Spectral gap of a quantum graph with 14 vertices and 15 wires

The wires are AB, AG, AL, BC, BE, CD, CE, EF, EG, EH, GJ, HI, HM, IK, IN of length 1. The Hamiltonian is −d²/dx², with ψ continuous and outgoing slopes that add up to zero at each vertex, so λ₁ = 0. Bound the gap λ₂. How far does it rise when two vertices are merged?

Bounds are rounded outwards (lower ones down, upper ones up). Percentages and ratios come from the printed bounds.

Cutting AL, CD, EF, EH, GJ, HI, HM, IK or IN disconnects the graph, so rearrangement compares it only with an interval of the same length 15 (Nicaise): λ₂ ≥ π²/225 ≥ 0.0438.

From above, take ψ linear on each wire, with A = −5, B = −4, C = −4, D = −4, E = −2, F = −2, G = −4, H = 6, I = 11, J = −5, K = 12, L = −6, M = 6, N = 12.

wire | ℓ | ∫ψ′² | ∫ψ | ∫ψ²
AB | 1 | 1 | −9/2 | 61/3
AG | 1 | 1 | −9/2 | 61/3
AL | 1 | 1 | −11/2 | 91/3
BC | 1 | 0 | −4 | 16
BE | 1 | 4 | −3 | 28/3
CD | 1 | 0 | −4 | 16
CE | 1 | 4 | −3 | 28/3
EF | 1 | 0 | −2 | 4
EG | 1 | 4 | −3 | 28/3
EH | 1 | 64 | 2 | 28/3
GJ | 1 | 1 | −9/2 | 61/3
HI | 1 | 25 | 17/2 | 223/3
HM | 1 | 0 | 6 | 36
IK | 1 | 1 | 23/2 | 397/3
IN | 1 | 1 | 23/2 | 397/3
all | 15 | 107 | 3/2 | 1619/3

With its mean removed, λ₂ ≤ 107/(1619/3 − (3/2)²/15) = 6420/32371 ≤ 0.1984.

On all such functions, ∫ψ′² − 0.18∫ψ² has the diagonal (2.82, 2.82, 2.82, 0.94, 4.7, 0.94, 2.82, 2.82, 2.82, 0.94, 0.94, 0.94, 0.94, 0.94) and the off-diagonals −1.03 for ℓ = 1. Of its pivots 2.82, 2.44, 2.39, 0.495, 2.56, 0.526, 1.05, 1.15, 1.90, −1.29, 0.554, 1.57, 0.539, 0.053, one is negative, so these functions' gap exceeds 0.18. The rest of a general ψ vanishes at the vertices, adds its energy without a cross term, and costs at least π². By Cauchy–Schwarz, 1/λ₂ ≤ 1/0.18 + 1/π², so λ₂ ≥ 0.1767. Dividing the wires into equal elements, the same two arguments give:

length | nodes | lower | upper | width/upper | time
1 | 14 | 0.1910 | 0.1949 | 2.0% | 2 ms
1/2 | 29 | 0.19158 | 0.19253 | 0.49% | 3 ms
1/4 | 59 | 0.19171 | 0.19195 | 0.13% | 5 ms
1/8 | 119 | 0.191746 | 0.191805 | 0.031% | 10 ms

On a wire of length ℓ, a solution of energy k² is fixed by its end values, which allows an exact count. The number of levels below k² is Σ⌊kℓ/π⌋ plus the number of negative Gaussian pivots of the vertex matrix with diagonal Σ cot kℓ and off-diagonals −1/sin kℓ.

Here every kℓ is below π, so only the pivots count.

k | pivots, A to N | count
0.4379 | 6.41, 5.54, 5.40, 1.11, 5.64, 1.15, 2.04, 1.59, 2.90, −11.9, 1.22, 3.03, 1.17, 1.0×10⁻⁶ | 1
0.43791 | 6.41, 5.54, 5.40, 1.11, 5.64, 1.15, 2.04, 1.59, 2.90, −12.0, 1.22, 3.03, 1.17, −7.6×10⁻⁵ | 2

The count alone gives 0.1917564 ≤ λ₂ ≤ 0.1917652, and its lower bound is 4.4 times the first one.

Merging is one constraint, so the new gap lies between λ₂ and λ₃. The same count gives λ₃ ≤ 0.6592, and is repeated for seven of the 91 pairs, starting where the trial ψ differs most.

merged | trial ψ at its vertices | new λ₂ ≥ | new λ₂ ≤ | change of midpoint
K with L | 12, −6 | 0.41137 | 0.41138 | +115%
D with N | −4, 12 | 0.33993 | 0.33994 | +77%
F with I | −2, 11 | 0.35699 | 0.35700 | +86%
G with H | −4, 6 | 0.34762 | 0.34763 | +81%
F with L | −2, −6 | 0.19902 | 0.19903 | +3.8%
D with L | −4, −6 | 0.19312 | 0.19313 | +0.71%
I with K | 11, 12 | 0.19398 | 0.19399 | +1.2%

Among these, the largest rise is 115%, for K with L.